A conformal image of the disc, of degree 7

The region is the image of |z| < 1 under f = z + z²/2 + z³/3 + z⁴/4 + z⁵/5 + z⁶/12 + z⁷/28. Bound the lowest eigenvalue λ of the continuum −∇² with a hard wall.

Bounds are rounded outwards (lower ones down, upper ones up). Gaps and percentages come from the printed bounds.

Here f′ = 1 + z + z² + z³ + z⁴ + z⁵/2 + z⁶/4. As (1 − z)f′ = 1 − z⁵/2 − z⁶/4 − z⁷/4 has a positive real part, f is close-to-convex and so one-to-one (Kaplan). Pulled back to the disc, with z = r exp(iθ), the problem is −∇²ψ = λ|f′|²ψ. The area is π(1 + 1/2 + 1/3 + 1/4 + 1/5 + 1/24 + 1/112) ≤ 2.33393π, so with j = 2.4048255…, Faber–Krahn gives λ ≥ j²/2.33393 ≥ 2.477. The trial state 1 − r² gives λ ≤ 1/(1/6 + 1/24 + 1/60 + 1/120 + 1/210 + 1/1344 + 1/8064) ≤ 4.185. The torsion function solves −∇²w₁ = |f′|² term by term:

source | term of w₁ | ∫source×w₁/π
1 | (1 − r²)/4 | 753/3584
r² | (1 − r⁴)/16 | 0.07518
r⁴ | (1 − r⁶)/36 | 0.03932
r⁶ | (1 − r⁸)/64 | 0.02434
r⁸ | (1 − r¹⁰)/100 | 0.01660
r¹⁰/4 | (1 − r¹²)/576 | 0.00302
r¹²/16 | (1 − r¹⁴)/3136 | 0.00057
2r × cos θ | (r − r³)/4 × cos θ | 467/5376
2r³ × cos θ | (r − r⁵)/12 × cos θ | 79/1728
2r⁵ × cos θ | (r − r⁷)/24 × cos θ | 0.02841
2r⁷ × cos θ | (r − r⁹)/40 × cos θ | 0.01944
r⁹ × cos θ | (r − r¹¹)/120 × cos θ | 0.00708
r¹¹/4 × cos θ | (r − r¹³)/672 × cos θ | 0.00135
2r² × cos 2θ | (r² − r⁴)/6 × cos 2θ | 41/1344
2r⁴ × cos 2θ | (r² − r⁶)/16 × cos 2θ | 0.01891
2r⁶ × cos 2θ | (r² − r⁸)/30 × cos 2θ | 61/4725
r⁸ × cos 2θ | (r² − r¹⁰)/96 × cos 2θ | 0.00469
r¹⁰/2 × cos 2θ | (r² − r¹²)/280 × cos 2θ | 0.00179
2r³ × cos 3θ | (r³ − r⁵)/8 × cos 3θ | 67/5376
2r⁵ × cos 3θ | (r³ − r⁷)/20 × cos 3θ | 0.00846
r⁷ × cos 3θ | (r³ − r⁹)/72 × cos 3θ | 0.00306
r⁹/2 × cos 3θ | (r³ − r¹¹)/224 × cos 3θ | 0.00116
2r⁴ × cos 4θ | (r⁴ − r⁶)/10 × cos 4θ | 0.00497
r⁶ × cos 4θ | (r⁴ − r⁸)/48 × cos 4θ | 0.00179
r⁸/2 × cos 4θ | (r⁴ − r¹⁰)/168 × cos 4θ | 0.00068
r⁵ × cos 5θ | (r⁵ − r⁷)/24 × cos 5θ | 0.00068
r⁷/2 × cos 5θ | (r⁵ − r⁹)/112 × cos 5θ | 0.00026
r⁶/2 × cos 6θ | (r⁶ − r⁸)/56 × cos 6θ | 0.00008

The last column adds up to m₁ ≤ 0.66041. The disc with the same torsional rigidity πm₁ has a lower level (Kohler-Jobin), so λ ≥ j²/√(8m₁) ≥ 2.5160. Iterate −∇²wₙ₊₁ = |f′|²wₙ exactly, with mₙ = ∫|f′|²wₙ/π and m₀ = area/π. Then wₙ has the energy m₂ₙ₋₁/m₂ₙ, an upper bound, and the variance m₂ₙ₋₂/m₂ₙ − (m₂ₙ₋₁/m₂ₙ)². From below, Payne–Rayner's (∫ψ)² ≥ (4π/λ)∫ψ² gives λ²ⁿ⁺¹ ≥ 4/m₂ₙ, and Temple can use λ₂ ≥ 4.95, twice Faber–Krahn's bound (Krahn–Szegő).

n | m₂ₙ₋₁ | m₂ₙ | variance | Payne–Rayner | Temple | upper | Temple's gap/upper | time so far
1 | 0.6604093 | 0.2509113 | 2.374 | 2.5167 | 1.607 | 2.6321 | 39% | 4 ms
2 | 0.09844017 | 0.03882481 | 0.034 | 2.5269 | 2.521 | 2.536 | 0.59% | 30 ms
3 | 0.01532723 | 0.006051977 | 0.00117 | 2.5286 | 2.53211 | 2.53260 | 0.019% | 0.1 s

The best mixtures of the first two, three and four iterates put λ in [2.5262, 2.5330], [2.532471, 2.532489] and [2.532488, 2.532489]. Against the last upper bound, Faber–Krahn is 2.2% too low, and Kohler-Jobin 0.65%.